Weighted clusters for a compass-type model on the rutile net, K = (1, 1)

Spins 1/2 with Pauli matrices σ = (X, Y, Z) sit on the infinite rutile net (six- and three-coordinated sites). Its 3D cell has six sites (A1, A2, B1 to B4), and B1(−1,1,0) is B1 shifted by (−1,1,0) cells. Each cell's twelve bonds form two symmetry classes:
class 1, K₁ = 1: x-bonds A1–B2, A1–B4; y-bonds A2–B1(−1,1,0), A2–B3 (making three-site paths)
class 2, K₂ = 1: z-bonds A1–B1, A1–B1(0,0,−1), A1–B3, A1–B3(0,0,−1), A2–B2(0,1,0), A2–B2(0,1,1), A2–B4(−1,0,0), A2–B4(−1,0,1) (making one-dimensional strands)
H = Σ K σᵞᵢσᵞⱼ counts each bond once. Here γ is the bond's own axis. Bound the ground-state energy per site, e.

Bounds are rounded outwards (lower ones down, upper ones up). Gaps and percentages come from the printed numbers.

Let k₁, k₂ be the means of ⟨σᵞσᵞ⟩ over each class. Then e = (2/3)k₁ + (4/3)k₂. A symmetry that permutes the bonds' axes permutes X, Y and Z with them, by a rotation that includes time reversal if the permutation is odd. A site's half of its bonds splits by axis into anticommuting sums, with norms (1, 2) at A1 and (0.5, 1) at B1. Their squares add, so e ≥ −(1/3)√(1² + 2²) − (2/3)√(0.5² + 1²) ≥ −1.4908.

Any state bounds e from above. These repeat a unit along the given cell vectors, perhaps with commuting or disjoint gates on top, so that interval arithmetic can evaluate them on the infinite lattice.
optimized unit | repeated by | e ≤
six unentangled spins | (1,0,0) (0,1,0) (0,0,1) | −1.3333
six spins with 12 commuting gates exp(−iθSᶻSᶻ), one a bond, in local axes | (1,0,0) (0,1,0) (0,0,1) | −1.3892
one 12-site cluster | (1,0,0) (0,1,1) (0,1,−1) | −1.3682
one 12-site cluster joined by three 4-site gates | (1,0,0) (0,1,0) (0,0,2) | −1.3898

For Anderson's cluster bound, spread one cell's total couplings, 4 for k₁ and 8 for k₂, over the matching terms in a cluster, to make an operator W. Averaged over its symmetry copies, ⟨W⟩ = 6e in the ground state, so e ≥ λ/6 for its lowest eigenvalue λ. The weights can be tuned, and other terms added with weights that cancel over equivalent places, since neither changes that average. These are six of 50 clusters tried with tuned weights, each the best trade-off of bound and simplicity in its size range, except V, picked as a weaker contrast:
I, A1 with one of its six neighbours and two further sites: A1, B2, A2(0,−1,0), A2(0,−1,−1)
II, a hexagon with one of its 14 neighbours: A1, B1, A1(0,0,1), B2(0,0,1), A2(0,−1,0), B2, B3(0,−1,0)
III, a hexagon with three of its 14 neighbours: A1, B1, A1(0,0,1), B2(0,0,1), A2(0,−1,0), B2, B3, B3(0,−1,0), A2(1,−1,0)
IV, a hexagon with five of its 14 neighbours: A1, B1, A1(0,0,1), B2(0,0,1), A2(0,−1,0), B2, B3, B3(0,−1,0), A2(1,−1,0), B4, B4(0,0,1)
V, A1 with four of its six neighbours and six further sites: A1, B1, B3, B1(0,0,−1), B3(0,0,−1), A1(0,0,1), A1(0,0,−1), A2, A2(0,0,−1), A2(1,−1,0), A2(1,−1,−1)
VI, a class-2 square with six of its ten neighbours and four further sites: A1, B1, A1(0,0,1), B3, A2, A2(1,−1,0), B2, B4, B2(0,0,1), B4(0,0,1), A2(1,0,0), A2(0,−1,0), B1(−1,1,0), B3(1,−1,0)

The table has certified lower bounds on e, with the number of free weights in brackets. The gap is from a row's best bound to the best trial state's energy, relative to that energy's magnitude, 1.3898.
cluster | sites | bonds by class | equal weights | tuned weights | added pair terms | added four-site terms | gap | seconds
I | 4 | 1+2 | −1.4908 | none free | none free | none free | 7.3% | <0.1
II | 7 | 3+4 | −1.4454 | −1.4239 (2) | −1.4239 (9) | none free | 2.5% | 0.1
III | 9 | 4+6 | −1.4379 | −1.4195 (4) | −1.4195 (30) | not run | 2.1% | 0.2
IV | 11 | 6+6 | −1.4119 | −1.3998 (5) | −1.3998 (48) | not run | 0.72% | 2
V | 11 | 4+8 | −1.4908 | −1.4908 (1) | −1.4239 (9) | not run | 2.5% | 0.5
VI | 14 | 8+8 | −1.5495 | −1.3990 (3) | −1.3915 (18) | not run | 0.12% | 13
On VI, tuned weights close 94% of the gap from −1.5495 and added pair terms 4.7%. The 9 sites of III beat the 11 of V by 0.0044.

Number the sites of IV from 1 to 11. Each row's terms share its weight evenly.
for | terms | equal weight | mean in a ground state of that W | tuned weight
k₁ | 1–6, 3–4 | 4/3 | −0.205 | 1.4
k₁ | 1–10, 3–11 | 4/3 | −0.283 | 1
k₁ | 2–9 | 2/3 | −0.267 | 1.3
k₁ | 5–8 | 2/3 | −0.268 | 0.3
k₂ | 1–2, 2–3 | 8/3 | −0.914 | 6.2
k₂ | 1–7, 3–7 | 8/3 | −0.945 | 0.3
k₂ | 4–5, 5–6 | 8/3 | −0.939 | 1.5
Equal weights let k₁ be −0.283 on 1–10 but −0.205 on the equivalent 1–6. Tuning gives these two terms the weights 0.50 and 0.70, and both means become −0.225 in a mixture of the tuned W's lowest states. With these rounded weights, interval Cholesky factorization proves W ≥ −8.3993, so e ≥ −1.3999. The table's −1.3998 comes from a separate certificate, with the weights tuned to seven decimals.

The best lower bound is the table's entry for VI with added pair terms, whose certificate isn't printed. So −1.3915 ≤ e ≤ −1.3898. Diagonalizing 12 sites with periods (1,0,0) (0,1,0) (0,0,2) gives an uncertified −1.3901.

Retuning cluster IV, without added terms, at other values of K₂ gives these bounds, beside its uncertified means:
K₂ | e ≥ | k₁ | k₂
0.25 | −0.7012 | −0.94 | −0.23
0.5 | −0.8414 | −0.64 | −0.62
0.75 | −1.0972 | −0.35 | −0.86
1.25 | −1.7173 | −0.17 | −0.96
1.5 | −2.0411 | −0.13 | −0.98
2 | −2.6965 | −0.09 | −0.99
Used as a trial state at another K₂, the original ground state has energy e + ((4/3)k₂)(K₂ − 1), which can't be below that row's bound. Since e ≤ −1.3898, K₂ = 1.5 gives k₂ ≥ (−2.0411 + 1.3898)/(2/3) ≥ −0.977 and K₂ = 0.75 gives k₂ ≤ (−1.0972 + 1.3898)/(−1/3) ≤ −0.877.